A donor with 29 nuclei, in a field

An electron spin 1/2 has H = 100 Sᶻ + Σ A S·I (model values, MHz) with 1 × ²⁰⁹Bi (I = 9/2, A = 30), 4 × ²⁹Si (I = 1/2, A = 24) and 24 × ²⁹Si (I = 1/2, A = 4). Bound the lowest energy E at M = Sᶻ + Σ Iᶻ = −13, 0 and 13.

Bounds are rounded outwards (lower ones down, upper ones up), and the pieces' minima and the coefficients in Hψ/ψ are rounded down. Gains and percentages come from the printed bounds.

A star of bonds has no sign problem, so by Perron–Frobenius each group's total spin K is maximal in the lowest state, K = (9/2, 2, 12). Give each a piece A S·K + βSᶻ − μm, with m = Sᶻ + Kᶻ. These sum to H − μM if Σβ = 100 + 2μ, and then E ≥ μM + the sum of their minima. Their lower Breit–Rabi levels are −A/4 − μm − ½√(A²(K+½)² + 2Aβm + β²), or AK/2 ± β/2 − μm in the stretched states m = ±(K+½). With μ = 0, β = (47, 53, 0) gives E ≥ −102.354 − 56.560 − 26.000 = −184.914 at every M.

Barta's bound is E ≥ min Hψ/ψ for any ψ > 0, with the off-diagonal elements made negative. View a group as 2K qubits with n up, and take ψ = Π zⁿ. To the diagonal energy, flip-flops add −Σ|A|z(2K − n)/2 with the electron up, and −Σ|A|n/(2z) with it down.

M = −13. The basis state Sᶻ = 1/2, Kᶻ = (−9/2, −2, −7) gives E ≤ (100 − 30×9/2 − 24×2 − 4×7)/2 = −55.5. With μ = −3.6 the minima are:
  A = 30, β = 34, at m = −2: −7.5 − 7.2 − ½√(150² − 4080 + 34²) ≥ −84.658
  A = 24, β = 16.8, at m = −1/2: −6 − 1.8 − ½√(60² − 403.2 + 16.8²) ≥ −37.292
  A = 4, β = 42, at m = −23/2: −1 − 41.4 − ½√(50² − 3864 + 42²) ≥ −52.400
So E ≥ −84.658 − 37.292 − 52.400 + 46.8 = −127.55. With z = (0.64, 0.45, 0.055), Hψ/ψ is at least:
  electron up, Σn = 5: −176.14 + 24.6n₁ + 17.4n₂ + 2.11n₃, least at (0, 0, 5): −165.59
  electron down, Σn = 6: 65.5 − 38.438n₁ − 38.667n₂ − 38.364n₃, least at (2, 4, 0): −166.044
So E ≥ −166.044 by Barta. Diagonalizing 45 states certifies [−110.408, −110.407], with ⟨Kᶻ⟩ ≈ (−1.21, −0.69, −11.09).

M = 0. The basis state Sᶻ = −1/2, Kᶻ = (9/2, 2, −6) gives E ≤ −(100 + 30×9/2 + 24×2 − 4×6)/2 = −129.5. With μ = −2 the minima are:
  A = 30, β = 22, at m = 3: −7.5 + 6 − ½√(150² + 3960 + 22²) ≥ −83.574
  A = 24, β = 11, at m = 3/2: −6 + 3 − ½√(60² + 792 + 11²) ≥ −36.590
  A = 4, β = 63, at m = −9/2: −1 − 9 − ½√(50² − 2268 + 63²) ≥ −42.408
So E ≥ −83.574 − 36.590 − 42.408 = −162.572. With z = (1.3, 1.3, 1.3), Hψ/ψ is at least:
  electron up, Σn = 18: −365.8 + 34.5n₁ + 27.6n₂ + 4.6n₃, least at (0, 0, 18): −283
  electron down, Σn = 19: 65.5 − 26.539n₁ − 21.231n₂ − 3.539n₃, least at (9, 4, 6): −279.509
So E ≥ −283 by Barta. Diagonalizing 100 states certifies [−147.52, −147.51], with ⟨Kᶻ⟩ ≈ (3.24, 1.41, −4.28).

M = 13. The basis state Sᶻ = −1/2, Kᶻ = (9/2, 2, 7) gives E ≤ −(100 + 30×9/2 + 24×2 + 4×7)/2 = −155.5. With μ = −1 the minima are:
  A = 30, β = 20, at m = 4: −7.5 + 4 − ½√(150² + 4800 + 20²) ≥ −86.717
  A = 24, β = 38, at m = 3/2: −6 + 1.5 − ½√(60² + 2736 + 38²) ≥ −48.603
  A = 4, β = 40, at m = 15/2: −1 + 7.5 − ½√(50² + 2400 + 40²) ≥ −33.812
So E ≥ −86.717 − 48.603 − 33.812 − 13 = −182.132. With z = (3.2, 4.2, 30), Hψ/ψ is at least:
  electron up, Σn = 31: −2139.1 + 63n₁ + 62.4n₂ + 62n₃, least at (3, 4, 24): −212.5
  electron down, Σn = 32: 65.5 − 19.688n₁ − 14.858n₂ − 2.067n₃, least at (9, 4, 19): −210.397
So E ≥ −212.5 by Barta. Diagonalizing 45 states certifies [−167.52, −167.51], with ⟨Kᶻ⟩ ≈ (4.19, 1.86, 7.39).

Each bound's distance from the upper end of E's enclosure, relative to that end's gain below the basis state. The last two bounds optimize a log ψ that is quadratic in the n's:
M | gain | pieces | Barta | quadratic, lower | quadratic, upper
−13 | 54.907 | 31% | 101% | −111.43 (1.9%) | −110.406 (<0.01%)
0 | 18.01 | 84% | 752% | −156.63 (51%) | −147.30 (1.2%)
13 | 12.01 | 122% | 375% | −172.63 (43%) | −167.35 (1.3%)